Testing the textbook uncertainty estimate for a quadratic-plus-quartic potential in three dimensions

(a) A particle in three dimensions has H = −∇² + V with V = r⁴ − r²/4 (ħ²/2m = 1). E₀ is its lowest energy with angular momentum ℓ = 1. The kinetic energy here is at least 4⟨1/r⟩². Let C be the minimum over s > 0 of F = 4/s² + V(s). Prove or refute the claim E₀ ≥ C.
(b) As in (a), with V = r⁴ − 4r².

Bounds, including those on C, are rounded outwards (lower ones down, upper ones up). Gaps and percentages come from the rounded numbers as printed.

(a) Writing ψ = rYf(r), with Y a spherical harmonic, makes f a radial function in 5 dimensions, with ∇²f = f″ + 4f′/r and weight r⁴.

Jensen's inequality would settle it if V were convex in 1/r, but −r²/4 is concave in it. Here F = s⁴ − s²/4 + 4/s², and
  s²(F − 71/16) = s⁶ − s⁴/4 − 71s²/16 + 4 = s²(s² − 5/4)² + (9/4)(s² − 4/3)² ≥ 0
while F(6/5) = 1296/625 − 9/25 + 25/9 = 25264/5625 < 4.4914. So C is at most that, and at least 71/16 = 4.4375.

For real W(r), integrating ‖f′ + Wf‖² by parts gives H = A†A + U, with A = d/dr + W and U = V + div W − W², where div W = W′ + 4W/r (it is enough to treat f that vanish near r = 0). As A†A ≥ 0, E₀ ≥ inf U, and a number lies under U if the difference can be written with no negative term. With W = ar, U = r⁴ − (a² + 1/4)r² + 5a, and inf U is largest near a = 1.66. For W = 3r/2,
  div W = 15/2 and W² = 9r²/4
  U = r⁴ − 5r²/2 + 15/2
  U − 95/16 = r⁴ − 5r²/2 + 25/16 = (r² − 5/4)² ≥ 0
so E₀ ≥ 95/16 = 5.9375. That exceeds C, so the claim is true here.

Upper bound. The mean energy of any trial state is at least E₀. The state f = e^(−ar²/2) has ⟨rⁿ⁺²⟩/⟨rⁿ⟩ = (n + 5)/(2a), and kinetic energy 5a/2. So ⟨H⟩ = 5a/2 + 35/(4a²) − 5/(8a), which has a minimum near a = 1.87, and a = 2 gives E₀ ≤ 5 + 35/16 − 5/16 = 55/8 = 6.875.

A more flexible state does better. Take f = (1 + 2r²/3)φ with φ = e^(−5r²/4), so that f′/φ = −5r³/3 − 7r/6. Averaging over the normalized φ², ⟨rⁿ⁺²⟩/⟨rⁿ⟩ = (n + 5)/5, so ⟨r²⟩ = 1, ⟨r⁴⟩ = 7/5, ⟨r⁶⟩ = 63/25 and ⟨r⁸⟩ = 693/125. Then
  norm = ⟨4r⁴/9 + 4r²/3 + 1⟩ = 28/45 + 4/3 + 1 = 133/45
  kinetic = ⟨25r⁶/9 + 35r⁴/9 + 49r²/36⟩ = 7 + 49/9 + 49/36 = 497/36
  potential = ⟨4r⁸/9 + 11r⁶/9 + 2r⁴/3 − r²/4⟩ = 308/125 + 77/25 + 14/15 − 1/4 = 9341/1500
and E₀ ≤ (497/36 + 9341/1500)/(133/45) = 22537/3325 < 6.7781.

So 5.9375 ≤ E₀ ≤ 6.7781, a gap of 12% of the height above the bottom of the well (6.79). Numerically (uncertified) E₀ ≈ 6.77089. On the same scale the lower bound misses it by 12%, and the upper bounds 6.8750 and 6.7781 by 1.5% and 0.11%. C ≈ 4.44190 lies below the numerical E₀ by 34% of that scale.

(b) Jensen's inequality would settle it if V were convex in 1/r, but −4r² is concave in it. Here F = s⁴ − 4s² + 4/s², and
  s²(F + 11/5) = s⁶ − 4s⁴ + 11s²/5 + 4 = s²(s² − 7/3)² + (2/3)(s² − 73/30)² + 71/1350 ≥ 0
while F(3/2) = 81/16 − 9 + 16/9 = −311/144 < −2.15. So C is at most that, and at least −11/5 = −2.2.

With W = ar², U = (1 − a²)r⁴ − 4r² + 6ar, and inf U is largest near a = 0.698. For W = 2r²/3,
  div W = 4r and W² = 4r⁴/9
  U = 5r⁴/9 − 4r² + 4r
  U + 1/3 = 5r⁴/9 − 4r² + 4r + 1/3 = r(r − 8/5)²(5r/9 + 16/9) + (4/15)(r − 31/30)² + 164/3375 ≥ 0
so E₀ ≥ −1/3 > −0.34. That exceeds C, so the claim is true here.

Upper bound. The state f = e^(−ar²/2) has ⟨rⁿ⁺²⟩/⟨rⁿ⟩ = (n + 5)/(2a), and kinetic energy 5a/2. So ⟨H⟩ = 5a/2 + 35/(4a²) − 10/a, which has a minimum near a = 1.26, and a = 4/3 gives E₀ ≤ 10/3 + 315/64 − 15/2 = 145/192 < 0.76.

A more flexible state does better. Take f = (1 + 4r²)φ with φ = e^(−r²), so that f′/φ = 6r − 8r³. Averaging over the normalized φ², ⟨rⁿ⁺²⟩/⟨rⁿ⟩ = (n + 5)/4, so ⟨r²⟩ = 5/4, ⟨r⁴⟩ = 35/16, ⟨r⁶⟩ = 315/64 and ⟨r⁸⟩ = 3465/256. Then
  norm = ⟨16r⁴ + 8r² + 1⟩ = 35 + 10 + 1 = 46
  kinetic = ⟨64r⁶ − 96r⁴ + 36r²⟩ = 315 − 210 + 45 = 150
  potential = ⟨16r⁸ − 56r⁶ − 31r⁴ − 4r²⟩ = 3465/16 − 2205/8 − 1085/16 − 5 = −1055/8
and E₀ ≤ (150 − 1055/8)/46 = 145/368 < 0.40.

So −0.34 ≤ E₀ ≤ 0.40, a gap of 17% of the height above the bottom of the well (4.32). Numerically (uncertified) E₀ ≈ 0.322. On the same scale the lower bound misses it by 15%, and the upper bounds 0.76 and 0.40 by 10% and 1.8%. C ≈ −2.175 lies below the numerical E₀ by 58% of that scale.